Using the spin of an open shell in a 2-RDM bound: 10 electrons in 7 orbitals of SCl⁺ at 1.67 Å

SCl⁺, with its nuclei 1.67 Å apart along z. We keep 10 electrons in 7 delocalized ROHF/cc-pVDZ orbitals of the triplet, named by their main parts, and freeze the other 22. Filled in the mean field: 1 = s(S) + σ(S–Cl), 2 = s(S) − σ(S–Cl), 3 = πx(S–Cl), 4 = πy(S–Cl). Half filled: 5 = πx*(S–Cl), 6 = πy*(S–Cl). Empty: 7 = σ*(S–Cl).

H = Σ h_pq E_pq + ½ Σ (pq|rs)(E_pq E_rs − δ_qr E_ps), where E_pq = a_p†a_q + b_p†b_q, and a and b annihilate up and down electrons. Our bounds are for this finite model, defined by these rounded integrals, with h_pq = h_qp, (pq|rs) = (qp|rs) = (rs|pq) and all others zero. Repulsion integrals under 8 were replaced by their mean field. All energies are in millihartree.
h11 = −5490, h22 = −4376, h33 = −4365, h44 = −4365, h55 = −3983, h66 = −3983, h77 = −3958, h12 = 308, h17 = −108, h27 = −280, h35 = −91, h46 = −91
(11|11) = 644, (11|22) = 442, (11|33) = 460, (11|44) = 460, (11|55) = 424, (11|66) = 424, (11|77) = 497, (22|22) = 518, (22|33) = 329, (22|44) = 329, (22|55) = 428, (22|66) = 428, (22|77) = 409, (33|33) = 480, (33|44) = 434, (33|55) = 359, (33|66) = 336, (33|77) = 405, (44|44) = 480, (44|55) = 336, (44|66) = 359, (44|77) = 405, (55|55) = 428, (55|66) = 387, (55|77) = 384, (66|66) = 428, (66|77) = 384, (77|77) = 441
(12|12) = 80, (13|13) = 54, (14|14) = 54, (15|15) = 36, (16|16) = 36, (17|17) = 79, (23|23) = 15, (24|24) = 15, (25|25) = 62, (26|26) = 62, (27|27) = 67, (34|34) = 23, (35|35) = 78, (36|36) = 8, (37|37) = 22, (45|45) = 8, (46|46) = 78, (47|47) = 22, (56|56) = 21, (57|57) = 23, (67|67) = 23
(11|12) = −85, (11|17) = 39, (11|27) = 57, (11|35) = 27, (11|46) = 27, (22|12) = 42, (22|17) = 26, (22|27) = −49, (22|35) = 66, (22|46) = 66, (33|12) = −74, (33|17) = −26, (33|27) = 71, (33|35) = −56, (33|46) = −45, (44|12) = −74, (44|17) = −26, (44|27) = 71, (44|35) = −45, (44|46) = −56, (55|12) = 24, (55|17) = 41, (55|35) = 51, (55|46) = 40, (66|12) = 24, (66|17) = 41, (66|35) = 40, (66|46) = 51, (77|12) = −41, (77|17) = 12, (77|27) = 29
(12|17) = 33, (12|27) = −56, (12|35) = 44, (12|46) = 44, (13|15) = 26, (13|23) = −11, (13|25) = 29, (13|57) = 27, (14|16) = 26, (14|24) = −11, (14|26) = 29, (14|67) = 27, (15|23) = 12, (15|25) = 38, (15|37) = 16, (15|57) = 17, (16|24) = 12, (16|26) = 38, (16|47) = 16, (16|67) = 17, (17|27) = −22, (17|35) = 53, (17|46) = 53, (23|25) = 15, (23|37) = 13, (24|26) = 15, (24|47) = 13, (25|57) = 10, (26|67) = 10, (27|35) = −36, (27|46) = −36, (34|56) = 11, (35|46) = 61, (36|45) = 8

How cheaply can we narrow the window on the energy E of the lowest triplet, and how much comes from its spin alone? The variational 2-RDM (two-electron reduced density matrix) lower bound, or bootstrap, is a semidefinite program. Its unknowns are the one- and two-body moments (expectation values), and it minimizes ⟨H⟩ under conditions that the true state meets. The moments that it finds, the minimizer, need not be those of any state. They can be taken real, and averaged over spin rotations and the changes of orbitals' signs that leave H unchanged. For an open shell, averaging over rotations makes the program smaller but the bound weaker. We start with the sum rules ⟨N⟩ = 10, ⟨E_pq N⟩ = 10⟨E_pq⟩ and ⟨S²⟩ = 2, and with ⟨O†O⟩ ≥ 0 for every O that removes two electrons (the P condition), adds two (Q) or moves one (G). Our plan from the start is to take the state with Sz = S in place of the average over rotations. In the first step we compare that with some cheap conditions, and then we set a target for the gap. At each later step we try further conditions, going on to larger ones, up to a limit, if none gains much. We shortlist them by their results, and from that list keep the cheapest that meets the target, or else the cheapest that gains at least two thirds as much as the best.

For orbital 1, say, α1 = a1†a1, β1 = b1†b1, α1′ = 1 − α1, n1 = E11, m1 = 2 − n1, q1 = n1 − 1, S1 is its spin, and s1 and d1 project on single and double occupation. A configuration lists the number of electrons in each orbital. The upper bound comes from a trial state, here the lowest triplet eigenvector, at −27537.947. Its main configurations, with their weights rounded down, are 2222110 97.9%, 2211220 0.52%, 2112211 0.22%, 2121121 0.22%, 2022112 0.18%, 1212211 0.14%. Numbers are computed in floating point unless they are called proved. Proved bounds are rounded outwards. Unproved energies and gains can be off by 1 in their last digit, as we round them so that they add up. Working uses the printed numbers, an expectation value given without working uses the unrounded moments, and a 0 may be a small number rounded.

Step 1. P, Q and G give −27540.583, which leaves a gap of 2.636. We show a few of the moments, rounded, in units of 10⁻⁵. We mostly pick ones that differ a lot from the trial state's, or that a test below depends on.
moment | meaning | trial state | minimizer
d7 | σ*(S–Cl) doubly occupied | 361 | 709
m1n7 | holes in orbital 1 times electrons in σ*(S–Cl) | 794 | 1162
m2n7 | holes in orbital 2 times electrons in σ*(S–Cl) | 1333 | 1797
S2·S5 | spin correlation of orbital 2 and πx*(S–Cl) | −43 | 99
S3·S7 | spin correlation of πx(S–Cl) and σ*(S–Cl) | 46 | 120
E72² | a pair from orbital 2 to σ*(S–Cl) | −8540 | −11185
E63E54 | electrons from πx(S–Cl) to πy*(S–Cl) and from πy(S–Cl) to πx*(S–Cl) | 7262 | 8878
Against the trial state, the minimizer changes the terms of H that move no electrons by +3.19. Among the others, it saves most on moving a pair from orbital 2 to σ*(S–Cl) (−1.77), then two electrons from πx(S–Cl) and πy(S–Cl) to πx*(S–Cl) and πy*(S–Cl) (−1.71), then a pair from orbital 1 to σ*(S–Cl) (−1.14).

To find the numbered tests, we scan thousands of simple inequalities at the minimizer, and pick a few that it breaks, favouring short ones with a large estimated gain.

(1) X = α1′ + β1′ + α2′ + β4′ − α7 takes integer values, so X(X − 1) ≥ 0.
⟨½X(X − 1)⟩ = ⟨α7 + α1′β1′ + α1′α2′ + β1′α2′ + α1′β4′ + β1′β4′ − α1′α7 − β1′α7 + α2′β4′ − α2′α7 − β4′α7⟩ = 934 + 141 + 6 + 11 + 100 + 37 − 337 − 244 + 96 − 537 − 248 = −41, which is impossible. The trial state gives 83. Mixing in 41/124 ≈ 33% of the trial state would repair it, so alone it can close at most that much of the gap.

Erdahl's T2 condition is ⟨O†O + OO†⟩ ≥ 0 for any sum O of products of a creator followed by two annihilators. The three-body terms cancel.
(2) This tests the amplitude for moving an electron from orbital 1 to orbital 2 with the T2 operators u = b7†a2a7, v = b7†a1a7 and w = b3†a2a3, writing (u,v) for ⟨u†v + vu†⟩.
(u,u) = ⟨α2α7β7′ + α2′α7′β7⟩ = ⟨α7 − α2′α7 + α2′β7 − α7β7⟩ = 934 − 537 + 361 − 709 = 49
(v,v) = ⟨α1α7β7′ + α1′α7′β7⟩ = ⟨α7 − α1′α7 + α1′β7 − α7β7⟩ = 934 − 337 + 244 − 709 = 132
(w,w) = ⟨α2α3β3′ + α2′α3′β3⟩ = ⟨β3′ + α2′α3′ − α2′β3′ − α3′β3′⟩ = 644 + 70 − 96 − 80 = 538
(u,v) = ⟨a2†a1α7 − a2†a1β7⟩ = 209 − 79 = 130
(u,w) = ⟨−a3†b7†b3a7⟩ = 80
(v,w) = 0
For O = 6u − 4v − w, (O,O) = 36(49) + 16(132) + 538 − 48(130) − 12(80) + 8(0) = −2786, which is impossible. The trial state gives 4995.

T1 is like T2, but for products of three annihilators. Braces limit O to some orbitals. Three sets in braces give the orbitals for each of O's three factors. Doublet or quartet limits O to that spin.
A condition's cost is its number of Lagrange multipliers: one for an equation or inequality, and r(r + 1)/2 for each spin block with r rows, which makes 3724 for P, Q and G. Its least eigenvalue is that of its matrix at the current minimizer, in the moments' units, with a row for each distinct product of operators. Its gain is the rise in the bound when we add it and solve again.
Instead of averaging over rotations, we can take the member |ψ⟩ of the multiplet with Sz = S. Its up and down moments are then separate unknowns, the sum rules say that N↑ − 6, N↓ − 4 and S₊ = Σ a_p†b_p annihilate it, and each block has one change in Sz instead of one spin.
To search for good orbitals for a type of condition, we estimate the gains of many choices, solve with up to three of the most promising, and list the best. Other candidates may just take the orbitals of a numbered test. In all we solve with 11 conditions, and list 7.
condition | cost | least eigenvalue | gain
(1) alone | 1 | – | 0.011
T2 on {1,2,7} | 423 | −45 | 0.026
quartet T1 | 630 | 67 | 0.000
doublet T1 on {2,5,6,7}{2,5,6,7}{1,3,4,5,6,7} | 2346 | −23 | 0.005
T2 on {1,2,3,7} | 2380 | −71 | 0.051
T1 on {1,2,3,4,6,7} | 2695 | −59 | 0.021
P, Q and G for Sz = S | 10675 | – | 2.111
Taking Sz = S gains most in this table, but we put a low cap on the others' cost. Adding all of T1 instead would gain 0.127 at a cost of 6958. As planned, we take Sz = S from now on, and the gap falls to 0.525. We set a target of 0.07.

Step 2.
moment | meaning | trial state | minimizer
q5n7 | excess electrons in πx*(S–Cl) times electrons in σ*(S–Cl) | 404 | 555
α5 − β5 | spin density of πx*(S–Cl) | 98864 | 98769
α6 − β6 | spin density of πy*(S–Cl) | 98864 | 98769
S4·S6 | spin correlation of πy(S–Cl) and πy*(S–Cl) | 0 | −16
E53E64 | electrons from πx(S–Cl) to πx*(S–Cl) and from πy(S–Cl) to πy*(S–Cl) | −7262 | −7702

(3) This tests the spins and occupations of orbital 1, πy(S–Cl) and πy*(S–Cl) with the T2 operators u = a4†b4b6 and v = a1†b1b6.
(u,u) = ⟨α4′β4β6 + α4β4′β6′⟩ = ⟨β4′ − α4′β4′ + α4′β6 − β4′β6⟩ = 1147 − 38 + 22 − 1145 = −14, which is already impossible
(v,v) = ⟨α1′β1β6 + α1β1′β6′⟩ = ⟨β1′ − α1′β1′ + α1′β6 − β1′β6⟩ = 297 − 102 + 89 − 129 = 155
(u,v) = ⟨−a1†b4†b1a4⟩ = −35
For O = 4u + v, (O,O) = 16(−14) + 155 + 8(−35) = −349, which is impossible. The trial state gives 148.

Spin-resolved P, Q and G count only the part of O|ψ⟩ whose spin equals its Sz = M ≥ 0. With O′ = [S₊, O] and O″ = [S₊, O′], its squared norm is ⟨O†O⟩ − ⟨O′†O′⟩/(2M + 2) + ⟨O″†O″⟩/(2(2M + 2)(2M + 3)).
(4) O = b1†b7† leads to M = 0, and has O′ = b1†a7† + a1†b7† and O″ = 2 a1†a7†.
⟨O†O⟩ = ⟨β1′ − β1′β7⟩ = 297 − 281 = 16
⟨O′†O′⟩ = ⟨α1′ + β1′ − β1′α7 − α1′β7 − 2 a1†b7†b1a7⟩ = 300 + 297 − 188 − 114 − 2(100) = 95
⟨O″†O″⟩ = ⟨4 α1′ − 4 α1′α7⟩ = 4(300) − 4(300) = 0
So the part with that spin has a squared norm proportional to 12⟨O†O⟩ − 6⟨O′†O′⟩ + ⟨O″†O″⟩ = 12(16) − 6(95) + 0 = −378, which is impossible. The trial state gives 175. So alone it can close at most 378/553 ≈ 68% of the gap.

T2′ extends T2 by letting each of its two squares add its own single annihilators, on any of the same orbitals, to O.
We solve with 12 conditions, and list 9.
condition | cost | least eigenvalue | gain
(4) alone | 1 | – | 0.020
(3) with any coefficients | 3 | −21 | 0.004
(3) for every choice of orbitals | 210 | – | 0.011
T1 on {1,2,3,7} | 620 | −20 | 0.006
T1 on {3,5}{4,6}{1,2,7} | 1488 | −79 | 0.091
spin-resolved Q | 1687 | −47 | 0.093
spin-resolved P | 1687 | 7.8 | 0.000
T2′ on {2,4}†{2,4}{2,6,7} | 1750 | −30 | 0.012
spin-resolved G | 7301 | −86 | 0.199
We keep spin-resolved G, and the gap falls to 0.326.

Step 3.
moment | meaning | trial state | minimizer
s5 | πx*(S–Cl) singly occupied | 98936 | 98868
m3m4 | holes in πx(S–Cl) times holes in πy(S–Cl) | 552 | 620
α5 − β5 | spin density of πx*(S–Cl) | 98864 | 98788
α6 − β6 | spin density of πy*(S–Cl) | 98864 | 98788
E72² | a pair from orbital 2 to σ*(S–Cl) | −8540 | −8995

(5) O = b2†b7† leads to M = 0, and has O′ = b2†a7† + a2†b7† and O″ = 2 a2†a7†.
⟨O†O⟩ = ⟨β2′ − β2′β7⟩ = 483 − 447 = 36
⟨O′†O′⟩ = ⟨α2′ + β2′ − β2′α7 − α2′β7 − 2 a2†b7†b2a7⟩ = 513 + 483 − 268 − 220 − 2(213) = 82
⟨O″†O″⟩ = ⟨4 α2′ − 4 α2′α7⟩ = 4(513) − 4(513) = 0
So the part with that spin has a squared norm proportional to 12⟨O†O⟩ − 6⟨O′†O′⟩ + ⟨O″†O″⟩ = 12(36) − 6(82) + 0 = −60, which is impossible. The trial state gives 4.

(6) This tests the amplitude for moving two electrons from πy(S–Cl) and πx*(S–Cl) to πx(S–Cl) and πy*(S–Cl) with the T2 operators u = a3†b3b5, v = a3†b4b6, w = a4†b3b6 and x = a4†b4b5.
(u,u) = ⟨α3′β3β5 + α3β3′β5′⟩ = ⟨β3′ − α3′β3′ + α3′β5 − β3′β5⟩ = 1135 − 30 + 15 − 1116 = 4
(v,v) = ⟨α3′β4β6 + α3β4′β6′⟩ = ⟨β4′ − α3′β4′ + α3′β6 − β4′β6⟩ = 1135 − 3 + 4 − 1116 = 20
(w,w) = ⟨β3α4′β6 + β3′α4β6′⟩ = ⟨β3′ − β3′α4′ − β3′β6 + α4′β6⟩ = 1135 − 3 − 616 + 15 = 531
(x,x) = ⟨α4′β4β5 + α4β4′β5′⟩ = ⟨β4′ − α4′β4′ + α4′β5 − β4′β5⟩ = 1135 − 30 + 4 − 616 = 493
(u,v) = ⟨b4†b6†b5b3⟩ = 1
(u,w) = ⟨−a3†b6†b5a4⟩ = 11
(u,x) = ⟨−a3†b4†b3a4⟩ = 2
(v,w) = ⟨−a4†b4†b3a3⟩ = −28
(v,x) = ⟨−a4†b6†b5a3⟩ = −4
(w,x) = ⟨b3†b6†b5b4⟩ = −500
For O = u − v − w − x, (O,O) = 4 + 20 + 531 + 493 − 2(1) − 2(11) − 2(2) + 2(−28) + 2(−4) + 2(−500) = −44, which is impossible. The trial state gives 0.

We solve with 20 conditions, and list 12. From a long list like this one we also drop some at random, but never the best of all.
condition | cost | least eigenvalue | gain
(5) alone | 1 | – | 0.002
(6) alone | 1 | – | 0.021
(6) with any coefficients | 10 | −11 | 0.021
T1 on {3,4,5,6} | 620 | −7.7 | 0.002
T2′ on {3,4}†{3,4}{5,6} | 1128 | −11 | 0.021
T1 on {3,5}{4,6}{1,2,7} | 1488 | −40 | 0.051
spin-resolved Q | 1687 | −7.9 | 0.009
spin-resolved P | 1687 | 2.0 | 0.000
T1 on {1,2,3,4,7} | 2660 | −24 | 0.023
T1 on {1,2,3,4,6,7} | 8610 | −26 | 0.033
T2 on {1,2,3,7}†{2,4,6}{3,4,5} | 11156 | −39 | 0.047
T2′ on {1,2,4,7}†{3,5}{2,4,6,7} | 13266 | −47 | 0.072
The last addition has cut the gain of spin-resolved Q from 0.093 to 0.009. We keep T1 on {3,5}{4,6}{1,2,7}, and the gap falls to 0.275.

Step 4. The unit is now 10⁻⁴.
moment | meaning | trial state | minimizer
m2 | holes in orbital 2 | 94 | 99
n7 | electrons in σ*(S–Cl) | 163 | 169
α5 − β5 | spin density of πx*(S–Cl) | 9886 | 9881
α6 − β6 | spin density of πy*(S–Cl) | 9886 | 9881
E53E64 | electrons from πx(S–Cl) to πx*(S–Cl) and from πy(S–Cl) to πy*(S–Cl) | −726 | −746
Against the trial state, the minimizer changes the terms of H that move no electrons by +0.714. Among the others, it saves most on moving two electrons from πx(S–Cl) and πy(S–Cl) to πx*(S–Cl) and πy*(S–Cl) (−0.208), then a pair from orbital 2 to σ*(S–Cl) (−0.172), then a pair from orbital 1 to σ*(S–Cl) (−0.140).

We can ask that a few orbitals have a positive reduced density matrix, with only the electron numbers and spins that the other orbitals can complete. Its higher moments are new unknowns, shared with any other condition on those orbitals.
We solve with 10 conditions, and list 9.
condition | cost | least eigenvalue | gain
density matrices of {1,4,6}, {2,4,6}, {3,5,7} and {4,6,7} | 464 | – | 0.033
spin-resolved Q | 1687 | −1.2 | 0.016
spin-resolved P | 1687 | 0.56 | 0.000
T1 on {5,6}{1,2,7}{1,3,4} | 2822 | −0.32 | 0.001
T2′ on {3,4,5,6}†{3,4}{3,4,5,6} | 6272 | −1.1 | 0.023
T1 on {1,2,3,4,6,7} | 8610 | −2.4 | 0.026
T2 on {1,2,4,7}†{2,4,6,7}{1,2,4,6,7} | 20272 | −2.0 | 0.035
all of T1 | 23016 | −2.7 | 0.053
T2′ on {1,2,3,4,7}†{2,3,4,5,7}{2,3,4,6,7} | 73040 | −5.2 | 0.137
The last addition has raised the gain of spin-resolved Q from 0.009 to 0.016. We keep T2′ on {1,2,3,4,7}†{2,3,4,5,7}{2,3,4,6,7}, and the gap falls to 0.138.

Step 5. The unit is now 10⁻⁵.
moment | meaning | trial state | minimizer
s5 | πx*(S–Cl) singly occupied | 98936 | 98906
s6 | πy*(S–Cl) singly occupied | 98936 | 98906
α5 − β5 | spin density of πx*(S–Cl) | 98864 | 98829
α6 − β6 | spin density of πy*(S–Cl) | 98864 | 98829
E72² | a pair from orbital 2 to σ*(S–Cl) | −8540 | −8675

condition | cost | least eigenvalue | gain
spin-resolved Q | 1687 | −7.2 | 0.004
spin-resolved P | 1687 | 5.2 | 0.000
all of T1 | 23016 | −7.3 | 0.005
T2 on {1,2,4,6,7}†{1,6,7}{1,2,4,6,7} | 24720 | −3.0 | 0.003
T2′ on {1,2,3,4,6}†{1,2,7}{1,2,3,4,5,6,7} | 70470 | −7.5 | 0.024
We keep T2′ on {1,2,3,4,6}†{1,2,7}{1,2,3,4,5,6,7}, and the gap falls to 0.114.

In one more step we solve with 5 conditions, but the one that we would keep narrows the gap by only 1%. We stop without it.

The bound falls short of the target. All three spin-resolved conditions, in place of our additions, would leave 0.317. Leaving out each addition in turn would lose 0.009, 0.000, 0.070 and 0.024. For comparison, P, Q and G for Sz = S would leave 0.251 with all of T1 at a cost of 23016, or 0.001 with all of T2′ at a cost of 276276.

For the conditions that we kept, the Lagrange multipliers write H as a constant plus terms with nonnegative expectation values (a sum-of-squares certificate, too long to print). Rounding them and the trial state, checking in exact arithmetic and rounding the result outwards proves −27538.061 ≤ E ≤ −27537.947.
Evaluating the certificate in the trial state shows where the remaining gap is, rounded so as to add up: 0.007 in Q, 0.004 in G, 0.062 in spin-resolved G, 0.021 in T2′ on {1,2,3,4,7}†{2,3,4,5,7}{2,3,4,6,7} and 0.020 in T2′ on {1,2,3,4,6}†{1,2,7}{1,2,3,4,5,6,7}. The other conditions have under 0.001 each.